An image state above a dielectric film

A film of thickness d = 50 and permittivity 1.5 lies on a substrate of permittivity 4.5, so v = 0.05/z + 0.12Σ (−0.1)ⁿ⁻¹/(z + 50n) over n ≥ 1. In atomic units H = −½ d²/dz² + V on the continuum z > 0, with a hard wall at 0 and V = −v. Enclose E, the lowest level.

Bounds are rounded outwards (lower ones down, upper ones up), and coefficients so as to raise the parabola. Gaps and percentages come from the printed numbers.

Near 0, v ≈ 0.05/z + 0.002287, and far out v ≈ (7/44)/z − (600/121)/z². Since V ≥ −(7/44)/z, the Coulomb level with no nodes, n = 1, gives E ≥ −(7/44)²/(2·1²) = −49/3872. V is concave in z², so it lies below the parabola −0.003911 + 0.0000009499z² that touches at z = 33. Its frequency is ω = √0.0000018998, so E ≤ −0.003911 + 1.5ω ≤ −0.001843.

The positive function ψ = z (z + 46)^(1.104) exp(−0.074z) has
  Hψ/ψ = V − 0.002738 + 0.05/z + 0.105696/(z + 46) − 0.057408/(z + 46)².
Interval arithmetic shows that this exceeds −0.00278 everywhere, so by Barta's theorem E does too.
Some values, each from the unrounded v:
z | z·v | V | parabola | Hψ/ψ
0.8 | 0.0518 | −0.0648 | −0.00391 | −0.00276
3 | 0.0565 | −0.0188 | −0.00390 | −0.00276
6 | 0.0622 | −0.0104 | −0.00388 | −0.00276
10 | 0.0690 | −0.00690 | −0.00382 | −0.00277
20 | 0.0824 | −0.00412 | −0.00353 | −0.00277
30 | 0.0924 | −0.00308 | −0.00306 | −0.00277
40 | 0.100 | −0.00250 | −0.00239 | −0.00277
60 | 0.111 | −0.00185 | −4.91e-4 | −0.00277
100 | 0.124 | −0.00124 | 0.00559 | −0.00276

Temple's E ≥ ⟨H⟩ − variance/(ρ − ⟨H⟩) needs a floor ρ under all but one level. Counting nodes in a staircase below V gives ρ = −0.00118. The trial φ = z (1 + 0.023z)exp(−0.073z) has Hφ = z (−0.0004565 − 0.0000612835z)exp(−0.073z) + (V + 0.05/z)φ, so ⟨H⟩ ≈ 0.001680 − 0.004449 = −0.002769, the first term being kinetic, with variance 2.23e-11. Subtracting 2.23e-11/0.00159 gives E ≥ −0.002770.

Lehmann's and Ritz's bounds from z (1 + (α − 0.05)z)exp(−αz), with a geometric sequence of α chosen afresh in each row. The moments (uncertified) are Ritz's, and the variance is that of the mixture with the highest Temple bound. Gaps are relative to the binding at the best upper bound.
functions | first α | ratio | ⟨z⟩ | ⟨v⟩ | variance | lower | upper | gap/binding | seconds, given the α
1 | 0.073 | – | 25.3 | 0.00445 | 2.2e-11 | −0.002769325 | −0.002769310 | 5.4e-6 | 0.01
2 | 0.055 | 1.3 | 25.2 | 0.00445 | 5.6e-11 | −0.002769319 | −0.002769308 | 4.0e-6 | 0.02
3 | 0.064 | 1.2 | 25.2 | 0.00445 | 1.4e-11 | −0.0027693176 | −0.0027693163 | 4.7e-7 | 0.02

So −0.0027693176 ≤ E ≤ −0.0027693163. Half of the variance comes from z < 26 with one function, and from z < 74 with 3. Relative to the binding energy, the earlier lower bounds fall short of the best upper one by 357% (Coulomb) and 0.39% (Barta). The state is bound by about 75.4 meV, 1.3 nm above the wall on average.

Some low levels:
level | parabola | lower | upper
1 | −0.001843 | −0.0027694 | −0.0027693
2 | −0.000646 | −0.0011546 | −0.0011545
3 | −0.000326 | −0.0006633 | −0.0006632
4 | −0.0001938 | −0.0004349 | −0.0004348
The first two levels' upper bounds give binding energies in the ratio 2.4, against 4 for 1/z.